Three-index conditions on a few orbitals: CCl⁺, (10e, 8o)

The bond length is set to 1.54 Å. H is the Coulomb Hamiltonian of 10 electrons in the 8 natural orbitals of a ¹A₁ CASSCF/cc-pVDZ solution, with 6 inner orbitals (4 a₁, 1 b₁, 1 b₂) kept full. This finite model is defined by its integrals in double precision, and its lower bounds say nothing about the continuum.

Orbitals (C2v labels; main atomic weights):
1 (a₁): Cl 3sσ
2 (a₁): σ; Cl 3p 60%, C 2s 19%
3 (b₁), 4 (b₂): π; Cl 3p 80%, C 2p 19%
5 (a₁): σ on C; C 2s 64%, C 2p 32%
6 (b₁), 7 (b₂): π*; C 2p 78%, Cl 3p 19%
8 (a₁): σ*; C 2p 38%, Cl 3p 33%

The determinant Φ with occupations |22222000⟩ lies at −496.9021 hartree. E is H's lowest singlet eigenvalue, in millihartree (mEh) from there, and −E will be called the correlation energy. On which orbitals must T1 and T2′ be imposed to mend the DQG lower bound?

Energy bounds are rounded outwards (lower ones down, upper ones up). The gaps and percentages that follow come from the printed numbers.

⟨H⟩ is linear in the one- and two-electron density matrices (the moments), so its minimum under conditions that every state obeys is a lower bound, here certified in interval arithmetic. The minimizing moments are called the optimum. With annihilators a, occupations n = a†a and their total N, ⟨B†B⟩ ≥ 0 for any linear combination B of monomials aa (D), a†a† (Q) or a†a (G). For aaa (T1) or a†aa (T2), the three-electron terms cancel in ⟨B†B + BB†⟩ ≥ 0. T2′ is ⟨B†B + CC†⟩ ≥ 0, where C is of type a†aa and B adds single annihilators to it. The moments are spin-invariant, and obey the sum rules ⟨X(N − 10)⟩ = ⟨XS_z⟩ = 0 for X = 1 or a†a.

Full CI (328 ¹A₁ functions) gives a state Ψ with the leading weights |22222000⟩ 0.920, |22112110⟩ 0.013, |22220200⟩ 0.0097, |22220020⟩ 0.0097, |22022200⟩ 0.0069, |22202020⟩ 0.0069 and occupations 1.998, 1.973, 1.958, 1.958, 1.947, 0.067, 0.067, 0.033. Ψ proves E ≤ −105.171 and is numerically exact, so a lower bound's gap to that is its own slack. DQG gives E ≥ −114.44 in 0.4 s, a gap of 9.269 mEh, or 8.8% of the correlation energy.

Restricted to k orbitals, T1 and T2′ are matrices with one row for each operator, or k(2k² − k + 1) spin-adapted rows. The DQG optimum, with (uncertified) occupations 1.997, 1.970, 1.949, 1.949, 1.935, 0.081, 0.081, 0.039, violates them by over 10⁻⁵ on 3 of the 28 pairs, 23 of the 56 triples and 63 of the 70 quadruples of orbitals. An eigenvalue is the least value of a condition's mean square over B with coefficients of norm 1. Each line below adds the conditions on one of the most violated sets to DQG, or on all sets of a size at once, as separate matrices.
orbitals | rows | lowest eigenvalue | E ≥ | DQG gap closed
{3,7} | 14 | −0.0013 | −114.44 | 0%
{4,6} | 14 | −0.0013 | −114.44 | 0%
{3,4,6} | 48 | −0.0033 | −114.43 | 0.1%
{3,4,7} | 48 | −0.0033 | −114.43 | 0.1%
{3,5,7} | 48 | −0.0027 | −114.42 | 0.2%
{2,3,5,7} | 116 | −0.0052 | −114.28 | 1.7%
{2,4,5,6} | 116 | −0.0052 | −114.28 | 1.7%
{2,5,6,7} | 116 | −0.0047 | −113.99 | 4.9%
{3,4,6,7} | 116 | −0.0046 | −114.27 | 1.8%
all pairs | 392 | – | −114.44 | 0%
all triples | 2688 | – | −113.70 | 8.0%
all quadruples | 8120 | – | −112.51 | 21%

Now grow the best of those quadruples, 2 [σ], 5 [σ on C] and 6, 7 [π*], by adding each time the orbital that exposes the lowest eigenvalue. The DQG optimum violates T1 on the set. Take B₁ = a₇↑a₆↑a₂↓ and B₂ = a₇↑a₆↑a₅↓ (braces are anticommutators).
rounded mean of | Ψ | DQG
{B₁†, B₁} = n₂↓n₆↑n₇↑ + (1−n₂↓)(1−n₆↑)(1−n₇↑) = 1 − n₂↓ − n₆↑ − n₇↑ + n₂↓n₆↑ + n₂↓n₇↑ + n₆↑n₇↑ | 0.010 | 0.015
{B₂†, B₂} = n₅↓n₆↑n₇↑ + (1−n₅↓)(1−n₆↑)(1−n₇↑) | 0.006 | 0.000
{B₁†, B₂} = [n₆↑n₇↑ − (1−n₆↑)(1−n₇↑)]a†₂↓a₅↓ = −(1 − n₆↑ − n₇↑)a†₂↓a₅↓ | 0.003 | 0.008
In the last column B₂ has a mean square of about zero, which by Cauchy–Schwarz leaves no room for such a cross term. For B = B₁ − 2B₂, ⟨B†B + BB†⟩ = 0.015 + 4×0.000 − 4×0.008 = −0.017, against 0.022 in Ψ.
The DQG optimum violates T2′ on the set. Take B₁ = a†₅↓a₅↑a₂↑ and B₂ = a†₂↓a₅↑a₂↑.
rounded mean of | Ψ | DQG
{B₁†, B₁} = n₂↑n₅↑(1−n₅↓) + (1−n₂↑)(1−n₅↑)n₅↓ = n₅↓ + n₂↑n₅↑ − n₂↑n₅↓ − n₅↑n₅↓ | 0.00306 | 0.00665
{B₂†, B₂} = n₂↑(1−n₂↓)n₅↑ + (1−n₂↑)n₂↓(1−n₅↑) | 0.00711 | 0.00607
{B₁†, B₂} = −[n₂↑n₅↑ − (1−n₂↑)(1−n₅↑)]a†₂↓a₅↓ = (1 − n₂↑ − n₅↑)a†₂↓a₅↓ | 0.00453 | 0.00642
In the last column the cross term's size exceeds the Cauchy–Schwarz limit √(0.00665×0.00607) = 0.00635. For B = B₁ − B₂, ⟨B†B + BB†⟩ = 0.00665 + 0.00607 − 2×0.00642 = −0.00012, against 0.00111 in Ψ. With 116 rows on {2,5,6,7} (0.5 s), E ≥ −113.99: 4.9% of the DQG gap is closed.

Adding orbital 1, 3, 4 or 8 would expose an eigenvalue of −0.0022, −0.0029, −0.0029 or −0.0052, so 8 [σ*] is next. The previous optimum violates T1 on the enlarged set. Take B₁ = a₈↑a₅↑a₂↓ and B₂ = a₈↑a₂↓a₂↑.
rounded mean of | Ψ | optimum
{B₁†, B₁} = n₂↓n₅↑n₈↑ + (1−n₂↓)(1−n₅↑)(1−n₈↑) = 1 − n₂↓ − n₅↑ − n₈↑ + n₂↓n₅↑ + n₂↓n₈↑ + n₅↑n₈↑ | 0.00977 | 0.00842
{B₂†, B₂} = n₂↑n₂↓n₈↑ + (1−n₂↑)(1−n₂↓)(1−n₈↑) | 0.00635 | 0.00516
{B₁†, B₂} = −[n₂↓n₈↑ − (1−n₂↓)(1−n₈↑)]a†₅↑a₂↑ = (1 − n₂↓ − n₈↑)a†₅↑a₂↑ | 0.00625 | 0.00690
In the last column the cross term's size exceeds the Cauchy–Schwarz limit √(0.00842×0.00516) = 0.00659. For B = 2B₁ − 3B₂, ⟨B†B + BB†⟩ = 4×0.00842 + 9×0.00516 − 12×0.00690 = −0.00268, against 0.02123 in Ψ.
The previous optimum violates T2′ on the enlarged set. Take B₁ = a†₂↓a₈↑a₅↑ and B₂ = a†₅↓a₈↑a₂↑.
rounded mean of | Ψ | optimum
{B₁†, B₁} = (1−n₂↓)n₅↑n₈↑ + n₂↓(1−n₅↑)(1−n₈↑) = n₂↓ − n₂↓n₅↑ − n₂↓n₈↑ + n₅↑n₈↑ | 0.0238 | 0.0309
{B₂†, B₂} = n₂↑(1−n₅↓)n₈↑ + (1−n₂↑)n₅↓(1−n₈↑) | 0.0023 | 0.0012
{B₁†, B₂} = −[n₈↑ + (1−n₈↑)]a†₅↑a†₅↓a₂↓a₂↑ = −a†₅↑a†₅↓a₂↓a₂↑ | −0.0064 | −0.0085
In the last column the cross term's size exceeds the Cauchy–Schwarz limit √(0.0309×0.0012) = 0.0061. For B = B₁ + 3B₂, ⟨B†B + BB†⟩ = 0.0309 + 9×0.0012 − 6×0.0085 = −0.0093, against 0.0061 in Ψ. With 230 rows on {2,5,6,7,8} (0.7 s), E ≥ −112.63: 20% of the DQG gap is closed.

Adding orbital 1, 3 or 4 would expose an eigenvalue of −0.0022, −0.0055 or −0.0055, so 3 [π] is next. The previous optimum violates T1 on the enlarged set. Take B₁ = a₈↓a₇↑a₃↑ and B₂ = a₇↑a₆↑a₅↓.
rounded mean of | Ψ | optimum
{B₁†, B₁} = n₃↑n₇↑n₈↓ + (1−n₃↑)(1−n₇↑)(1−n₈↓) = 1 − n₃↑ − n₇↑ − n₈↓ + n₃↑n₇↑ + n₃↑n₈↓ + n₇↑n₈↓ | 0.01703 | 0.02018
{B₂†, B₂} = n₅↓n₆↑n₇↑ + (1−n₅↓)(1−n₆↑)(1−n₇↑) | 0.00599 | 0.00322
{B₁†, B₂} = −[n₇↑ + (1−n₇↑)]a†₃↑a†₈↓a₆↑a₅↓ = −a†₃↑a†₈↓a₆↑a₅↓ | 0.00685 | 0.00867
In the last column the cross term's size exceeds the Cauchy–Schwarz limit √(0.02018×0.00322) = 0.00806. For B = B₁ − 2B₂, ⟨B†B + BB†⟩ = 0.02018 + 4×0.00322 − 4×0.00867 = −0.00162, against 0.01359 in Ψ.
The previous optimum violates T2′ on the enlarged set. Take B₁ = a†₇↓a₇↑a₃↑ and B₂ = a†₆↓a₆↑a₃↑.
rounded mean of | Ψ | optimum
{B₁†, B₁} = n₃↑n₇↑(1−n₇↓) + (1−n₃↑)(1−n₇↑)n₇↓ = n₇↓ + n₃↑n₇↑ − n₃↑n₇↓ − n₇↑n₇↓ | 0.0138 | 0.0146
{B₂†, B₂} = n₃↑n₆↑(1−n₆↓) + (1−n₃↑)(1−n₆↑)n₆↓ | 0.0008 | 0.0007
{B₁†, B₂} = [n₃↑ + (1−n₃↑)]a†₆↓a†₇↑a₇↓a₆↑ = a†₆↓a†₇↑a₇↓a₆↑ | −0.0019 | −0.0041
In the last column the cross term's size exceeds the Cauchy–Schwarz limit √(0.0146×0.0007) = 0.0032. For B = B₁ + 3B₂, ⟨B†B + BB†⟩ = 0.0146 + 9×0.0007 − 6×0.0041 = −0.0037, against 0.0096 in Ψ. With 402 rows on {2,3,5,6,7,8} (1.1 s), E ≥ −111.91: 27% of the DQG gap is closed.

Adding orbital 1 or 4 would expose an eigenvalue of −0.0023 or −0.012, so 4 [π] is next. With 644 rows on {2,3,4,5,6,7,8} (1.9 s), E ≥ −109.06: 58% of the DQG gap is closed.

Orbital 1 [Cl 3sσ] comes last. With 968 rows on {1,2,3,4,5,6,7,8} (3.8 s), E ≥ −105.807: 93% of the DQG gap is closed, and 0.636 mEh (0.60% of the correlation energy) is left.

Leaving one orbital out loses part of the full gain, from DQG to T1 and T2′ on all orbitals:
orbital | occupation in Ψ | E ≥ | share of the full gain lost
1 [Cl 3sσ] | 1.998 | −109.06 | 38%
2 [σ] | 1.973 | −112.29 | 75%
3 [π] | 1.958 | −110.45 | 54%
4 [π] | 1.958 | −110.45 | 54%
5 [σ on C] | 1.947 | −113.05 | 84%
6 [π*] | 0.067 | −111.22 | 63%
7 [π*] | 0.067 | −111.22 | 63%
8 [σ*] | 0.033 | −111.14 | 62%

So 7 of the 8 orbitals, with 67% of the rows, bring 62% of what all 8 gain.